The two lowest ³P° levels of He, with all forces screened at κ = 0.08

Two electrons move in continuous space around a fixed nucleus of charge 2. In atomic units,
H = p₁²/2 + p₂²/2 − 2exp(−0.08r₁)/r₁ − 2exp(−0.08r₂)/r₂ + exp(−0.08r₁₂)/r₁₂.
The ³P° sector has L = 1, odd parity and antisymmetry in the positions of 1 and 2. Its continuum starts at E∞, the screened 1s energy of He⁺. Enclose its lowest levels E₁ ≤ E₂, relative to the binding energies Bₖ = E∞ − Eₖ, taking the bound on E₃ from a homotopy.

Bounds and the final ranges are rounded outwards (lower ends down, upper ends up), but Ritz values along the path to the nearest. Gaps, shortfalls and margins come from the printed numbers, unless stated otherwise.

The start. Dropping exp(−0.08r₁₂)/r₁₂ leaves H(0), two electrons in −2exp(−0.08r)/r. Counting nodes in interval arithmetic gives −1.84467855 ≤ E∞ ≤ −1.84467854. Every other orbital lies above −0.36, and twice that exceeds E∞, so below E∞ one electron stays in 1s. Screening raises a level by between 0 and 0.16:
orbital | Coulomb | screened ≥ | Coulomb + 0.16
2p | −0.500000 | −0.354918 | −0.340000
3p | −0.222222 | −0.096531 | −0.062222
4p | −0.125000 | −0.022225 | 0.035000
5p | −0.080000 | −0.001548 | 0.080000
There is no 6p level below −0.0003.
Adding E∞, the lowest ³P° levels of H(0) are at least −2.199597 (1s2p), −1.941210 (1s3p), −1.866904 (1s4p), −1.846227 (1s5p) and −1.844979 (all the rest).

The homotopy. H(t) = H(0) + t exp(−0.08r₁₂)/r₁₂ increases with t, so a lower bound on a level holds for all later t. Each step picks a t at which level j is still under the known bound ρ on level j + 1, and bounds level j by Temple's inequality, Eⱼ ≥ ⟨H⟩ − σ²/(ρ − ⟨H⟩), for a function of 129 terms with variance σ². It starts from H(0)'s level 5, and rounds each bound down:
t | known | ⟨H(t)⟩ | σ² | new
0.125 | E₅ ≥ −1.844979 | −1.8452053 | 5.45e-8 | E₄ ≥ −1.845447
0.66 | E₄ ≥ −1.845447 | −1.8464729 | 1.133e-6 | E₃ ≥ −1.847578
So the index falls from 5 to 3.

The lowest Ritz values along the path, in the homotopy's space of 129 terms, with – for those above E∞:
t | E₁ | E₂ | E₃ | E₄
0 | −2.199547 | −1.941196 | −1.866901 | −1.846226
0.25 | −2.110800 | −1.910614 | −1.856653 | –
0.5 | −2.032141 | −1.885389 | −1.849461 | –
0.75 | −1.964867 | −1.865817 | −1.845392 | –
1 | −1.910690 | −1.852292 | – | –

Temple and Lehmann. Take the bound on E₃ as ρ = −1.847578. No level lies between E₂ and ρ, so (H − E₂)(H + 1.847578) ≥ 0. Any ψ with ⟨H⟩ < −1.847578 and variance σ² then gives E₂ ≥ ⟨H⟩ − σ²/(−1.847578 − ⟨H⟩). Temple's bound uses the second Rayleigh–Ritz function, and Lehmann's the function that maximizes the right-hand side, among
ψ = [w₂P(Ω) + w₁P(Ω − 2)] exp(−2r₁ − 0.43r₂) + w₂P(Ω − 2) exp(−3r₁ − 3r₂) − (1 ↔ 2),
where wⱼ = xⱼ + iyⱼ, and each P(n) is any polynomial of degree n in r₁, r₂, r₁₂ (absent for n < 0). The table gives the Ritz upper bound, that function's variance, the two lower bounds, and the gap from Lehmann to Ritz.
Ω | terms | Ritz | σ² | Temple | Lehmann | gap/B₂ | seconds
1 | 4 | −1.8392 | 0.00508 | – | – | – | 0.06
2 | 12 | −1.84825 | 0.00216 | −5.1 | −1.913 | 8.5 | 0.3
3 | 28 | −1.85138 | 5.78e-4 | −2.01 | −1.892 | 5.4 | 0.5
4 | 55 | −1.85201 | 2.92e-4 | −1.918 | −1.864 | 1.6 | 0.8
5 | 96 | −1.85222 | 8.58e-5 | −1.871 | −1.8541 | 0.25 | 2
6 | 154 | −1.85227 | 2.67e-5 | −1.8580 | −1.85258 | 0.041 | 4
Up to Ω = 1 the Ritz value exceeds −1.847578, so no lower bound is given. Interval arithmetic certifies −1.85258 ≤ E₂ ≤ −1.85227, and the upper bound gives the scale B₂ ≈ 0.00759.

What mattered for E₂. With the space at Ω = 5 restricted in one way at a time, the unrounded bounds lie this far from the unrounded Ritz value at Ω = 6, in units of B₂:
restriction | terms | Ritz above | Lehmann below
full space | 96 | 0.0069 | 0.24
without exp(−3r₁ − 3r₂) | 76 | 0.0094 | 1.0
no r₁₂ in P | 41 | 0.022 | 4.1
even powers of r₁₂ in P | 60 | 0.010 | 3.2
P linear in r₁₂ | 68 | 0.0071 | 0.55
P quadratic in r₁₂ | 84 | 0.0069 | 0.25
only the factor w₂ | 76 | 0.0071 | 0.34

Level 1. The lower bound on E₂, rounded down, now serves as ρ = −1.8526, with
ψ = [w₂P(Ω) + w₁P(Ω − 2)] exp(−2r₁ − 0.85r₂) + w₂P(Ω − 2) exp(−3r₁ − 3r₂) − (1 ↔ 2).
Ω | terms | Ritz | σ² | Temple | Lehmann | gap/B₁ | seconds
0 | 1 | −1.86637 | 0.0279 | −3.9 | −3.9 | 31 | 0.04
1 | 4 | −1.90085 | 0.00737 | −2.06 | −2.02 | 1.8 | 0.08
2 | 12 | −1.90929 | 0.00190 | −1.943 | −1.9157 | 0.097 | 0.3
3 | 28 | −1.91046 | 5.53e-4 | −1.9201 | −1.9116 | 0.017 | 0.6
4 | 55 | −1.91066 | 9.75e-5 | −1.9124 | −1.91082 | 0.0024 | 0.7
5 | 96 | −1.910689 | 1.56e-5 | −1.91096 | −1.910710 | 3.2e-4 | 2
6 | 154 | −1.9106924 | 2.16e-6 | −1.910730 | −1.9106946 | 3.3e-5 | 4
At Ω = 2, by the unrounded values, Lehmann gives up about 8.4e-4 in ⟨H⟩ to cut σ² from 0.00190 to 4.02e-4. So −1.9106946 ≤ E₁ ≤ −1.9106924, and the upper bound gives the scale B₁ ≈ 0.06601.

A certificate of 8 terms:
ψ = (1 + 0.2r₁₂ + 0.049r₂² − 0.057r₁r₂ + 0.057r₁r₁₂ − 0.033r₁₂² + 0.011r₂³ + 0.002r₁₂³) w₂ exp(−2r₁ − 0.85r₂) − (1 ↔ 2)
has ⟨H⟩ ≈ −1.91011 and σ² ≈ 1.946e-4. Subtracting 1.946e-4/0.05751 gives E₁ ≥ −1.9135, which is 0.043 B₁ short of the upper bound. Refitting without each term in turn, with unrounded coefficients, multiplies the shortfall by 38, 7.5, 2.5, 4.2, 4.3, 2.8, 2.6, 1.7.

Uncertified moments of three trial functions for E₁, where a cusp is the mean logarithmic slope of ψ at contact:
function | Ritz, Ω = 2 | Lehmann, Ω = 2 | Ritz, Ω = 6
⟨r₁⟩ = ⟨r₂⟩ | 2.632 | 2.502 | 2.818
⟨r₁₂⟩ | 4.613 | 4.361 | 4.980
⟨1/r₁₂⟩ | 0.2660 | 0.2796 | 0.2542
cusp in r₁ (Kato's value: −2) | −2.002 | −2.000 | −2.000

What the starting level buys:
start at t = 0 | steps in t | E₃ ≥ | margin over E₂'s upper bound, in B₂
E₃ ≥ −1.866904 | none | −1.866904 | too low
E₄ ≥ −1.846227 | 0.615 | −1.848486 | 0.50
E₅ ≥ −1.844979 | 0.125, 0.66 | −1.847578 | 0.62

What follows. One unit of energy is about 27.211 eV, and the approximate values come from the lower ends. The last 2 columns show how far each lower bound falls short of the best upper one, divided by that level's scale.
k | Bₖ | ≈ Bₖ in eV | H(0) | Lehmann
1 | 0.0660138 to 0.0660161 | 1.80 | 4.4 | 3.3e-5
2 | 0.00759 to 0.00791 | 0.207 | 12 | 0.041
Any third ³P° level is bound by at most 0.0029.